One proton and three neutrons in the 0f7/2 shell with an attraction in J = 6 pairs alone: bounds on the lowest I = 7, T = 1 level

One proton and three neutrons occupy one j = 7/2 orbit, a finite basis of 16 states. In MeV,
H = −n₆,
where n_J counts the pairs of angular momentum J = 0, …, 7 (isospin 1 for even J, 0 for odd). The lowest level thus has as many J = 6 pairs as its quantum numbers permit. Bound E, the lowest of the four levels with total spin I = 7 and isospin T = 1.

After allowing for any numerical error, bounds are rounded outwards (lower ones down, upper ones up). Gaps and percentages come from the printed numbers.

⟨H⟩ depends only on the mean n_J ≥ 0, so minimizing it under any conditions that every state obeys bounds E from below. There are 4·3/2 = 6 pairs, so E ≥ 6·(−1) = −6. Written as a sum over pairs, T² fixes Y = n₀ + n₂ + n₄ + n₆ at T(T + 1)/2 + 3·4·2/8 = 4. Likewise I² fixes X = 2 n₁ + 6 n₂ + 12 n₃ + 20 n₄ + 30 n₅ + 42 n₆ + 56 n₇ at I(I + 1) + 4·2·j(j + 1) = 56 + 126 = 182. These sum rules give −4.00, at n₁ = 1, n₃ = 1 and n₆ = 4.

The square of the rank-k multipole operator (k = 2, …, 7) can't be negative. Recoupled into pairs, it is G_k = 4 + 2 Σ R_k(J) n_J ≥ 0, with R_k(J) = −8(−1)^J{7/2 7/2 J; 7/2 7/2 k} (a 6j symbol). The isovector one (k ≥ 1) is G′_k = 12 + 2 (Σ_(J even) − 3 Σ_(J odd)) R_k(J) n_J ≥ 0. The SO(5) quasi-spin Casimir gives n₀ = [(4 − v)(18 − v)/4 + t(t + 1) − 2]/8 at seniority v and reduced isospin t. State counting allows (v, t) = (2, 0) and (4, 1), with n₀ = 3/4 and 0, so n₀ ≤ 3/4.

Of these 14 inequalities the minimum violates one. Each step imposes the violated one that raises the bound most. Bounds come from the unrounded minima.
1. G₃ = 4 − (462 n₀ + 286 n₁ + 22 n₂ − 186 n₃ − 202 n₄ + 6 n₅ + 238 n₆ − 98 n₇)/231 is −0.554 there. Imposing G₃ ≥ 0 gives E ≥ −3.94, at n₁ ≈ 0.759, n₂ ≈ 0.0668, n₃ ≈ 1.24 and n₆ ≈ 3.93.
Now all 14 hold. The linear program's multipliers give a certificate, in which no term after the first is negative in this sector. Using Σ n_J = 6,
H = −4708/1197 + (14/171) n₀ + (13/57) n₄ + (31/57) n₅ + (451/399) n₇ + (55/456) G₃ − (47/1197) (Y − 4) − (59/2394) (X − 182) ≥ −4708/1197.
Leaving out one group at a time, the linear program falls to −4.00 without the odd-rank G_k, and can spare seniority, the G′_k or the even-rank G_k.

Trial states in this sector bound E from above. One of greatest G₂, with n_J ≈ 0.53, 0.23, 0.86, 0.22, 0.96, 0.07, 1.66, 1.48, gives E ≤ −1.65. The best I = 7, T = 1 vector in 11 determinants (20 ms), with n_J ≈ 0.02, 0.45, 0.03, 0.81, 0.86, 0.69, 3.10, 0.06, gives E ≤ −3.10. The best vector's excess of 0.84 MeV over −3.94 comes from the certificate's terms (multiplier times value in the unrounded state), led by (31/57)·0.693 for n₅ (45%), (13/57)·0.857 for n₄ (23%), (55/456)·1.62 for G₃ (23%) and (451/399)·0.0556 for n₇ (7%). The other 2% is rounding and smaller terms.

For O of the form a†a†a† (T1) or a†a†a (T2), the three-body terms of O†O + OO† ≥ 0 cancel, which leaves 37 matrix conditions on the n_J, of size ≤ 8. Step 1 violates seven, above all T2 at rank 1/2 and isospin 1/2. That one implies −60 n₀ − 2 n₁ + 17 n₂ + 64 n₃ + 153 n₄ + 56 n₅ − 56 n₆ + 64 n₇ ≥ 0, where step 1 has −141, and this cut alone gives −3.55. With all 37, a minimum (uncertified) has n_J ≈ 0.00, 0.32, 0.00, 1.32, 0.61, 0.36, 3.39, 0.00.
conditions | E ≥ | gap | time
sum rules | −4.00 | 73% | <1 ms
linear program | −3.94 | 68% | 1 ms
+ T1 | −3.94 | 68% | 30 ms
+ T2 | −3.40 | 24% | 60 ms
Gaps to the upper bound are shares of the 1.24 MeV of binding below −1.86, the mean energy of all T = 1 states. So −3.40 ≤ E ≤ −3.10 MeV, with the lower bound from the T2 row, whose own certificate isn't printed.

For 4 nucleons and I = 7, each isospin has its own value of Y, and so its own two lower bounds and upper bound:
T | levels | linear program | + T1, T2 | E ≤
0 | 2 | −3.00 | −3.00 | −1.49
1 | 4 | −3.94 | −3.40 | −3.10
This proves that T = 1 lies lowest, by at least 0.10 MeV.